Barta's bound for the XXZ model on a pair of 4-rings joined by one bond

For 8 spins 1/2, H = Σ (SᵢˣSⱼˣ + SᵢʸSⱼʸ + 0.5 SᵢᶻSⱼᶻ) over 9 bonds: 1–2, 1–4, 1–5, 2–3, 3–4, 5–6, 5–8, 6–7, 7–8. Bound the lowest energy E with total Sᶻ = 0, and the step from E to the lowest energy with Sᶻ = 1.

Bounds are rounded outwards (lower ones down, upper ones up) unless marked “about”, and the stars' minima are rounded down. Errors and the step's range come from the printed bounds.

Rotating the sublattice {1,3,6,8} by π about z (Marshall) makes every exchange element −1/2, so E ≥ min Hψ/ψ for any ψ > 0 on the 70 configurations with 4 spins down. If a counts antiparallel bonds, ψ = 1 has Hψ/ψ = 1.125 − 0.75a. As a is at most 9 and averages 9×2×4×4/(8×7) = 36/7, −5.625 ≤ E ≤ −2.732.

Take ψ = tᵃ with t = 1.28. Exchanging an antiparallel bond's spins adds −½t^(the change in a) to the diagonal energy. The worst configuration at each a:
a | configurations | down spins of the worst | Hψ/ψ
9 | 2 | {2,4,5,7} | −1.125 − ½(4t⁻² + 4t⁻³ + t⁻⁴) ≥ −3.486
8 | 2 | {1,3,5,7} | −0.875 − ½(4t⁻¹ + 4t⁻²) ≥ −3.659
7 | 8 | {2,4,5,6} | −0.625 − ½(t² + t + 3t⁻² + 2t⁻³) ≥ −3.477
6 | 8 | {1,3,5,6} | −0.375 − ½(t³ + t² + 2t⁻¹ + 2t⁻²) ≥ −3.635
5 | 28 | {2,3,5,6} | −0.125 − ½(2t² + 2t + 1) ≥ −3.544
4 | 20 | {1,2,5,6} | 0.125 − ½(2t³ + 2t²) ≥ −3.611
1 | 2 | {1,2,3,4} | 0.875 − ½(t⁴) ≥ −0.468
So E ≥ −3.659. Raising t worsens the row a = 6, and lowering it a = 8. Numerically, those values of a hold 20% and 14% of the true state's weight.

For comparison, a star of d bonds with Sᶻ = m has its lowest level at −Δ/4 − ½√((d+1)²/4 + (Δ² − 1)m²) if |m| ≤ (d − 1)/2, where Δ = 0.5 is the zz coupling. Its polarized states, at Δd/4, lie higher. H is the sum of the stars of 2 and 3 bonds around {1,3,6,8}, with the minima −0.125 − ½√(1.5² − 0.75×0.5²) and −0.125 − 4/4, so E ≥ −3×0.844 − 1.125 = −3.657.

The eigenvector certifies −3.45722 ≤ E ≤ −3.45721. Barta's and Rayleigh's bounds, each optimized, with parameters counted after symmetry and errors relative to that upper end:
  tᵃ (1 parameter): −3.645 (5.4%) and −3.291 (4.8%)
  a factor per bond (3 parameters): −3.592 (3.9%) and −3.316 (4.1%)
  + pairs at distance 2 (6 parameters): −3.500 (1.2%) and −3.45715 (0.0017%)
  + all pairs (7 parameters): −3.499 (1.2%) and −3.45715 (0.0017%)
Rayleigh's best t is about 1.381, and at its unrounded value Barta's bound is about −4.4.

With 3 spins down, such functions give [−2.978, −2.94783]. So by them alone the step lies between −2.978 + 3.45715 = 0.47915 and −2.94783 + 3.499 = 0.55117. That sector's eigenvector certifies [−2.94869, −2.94868], and the two eigenvectors narrow the difference to [0.50852, 0.50854].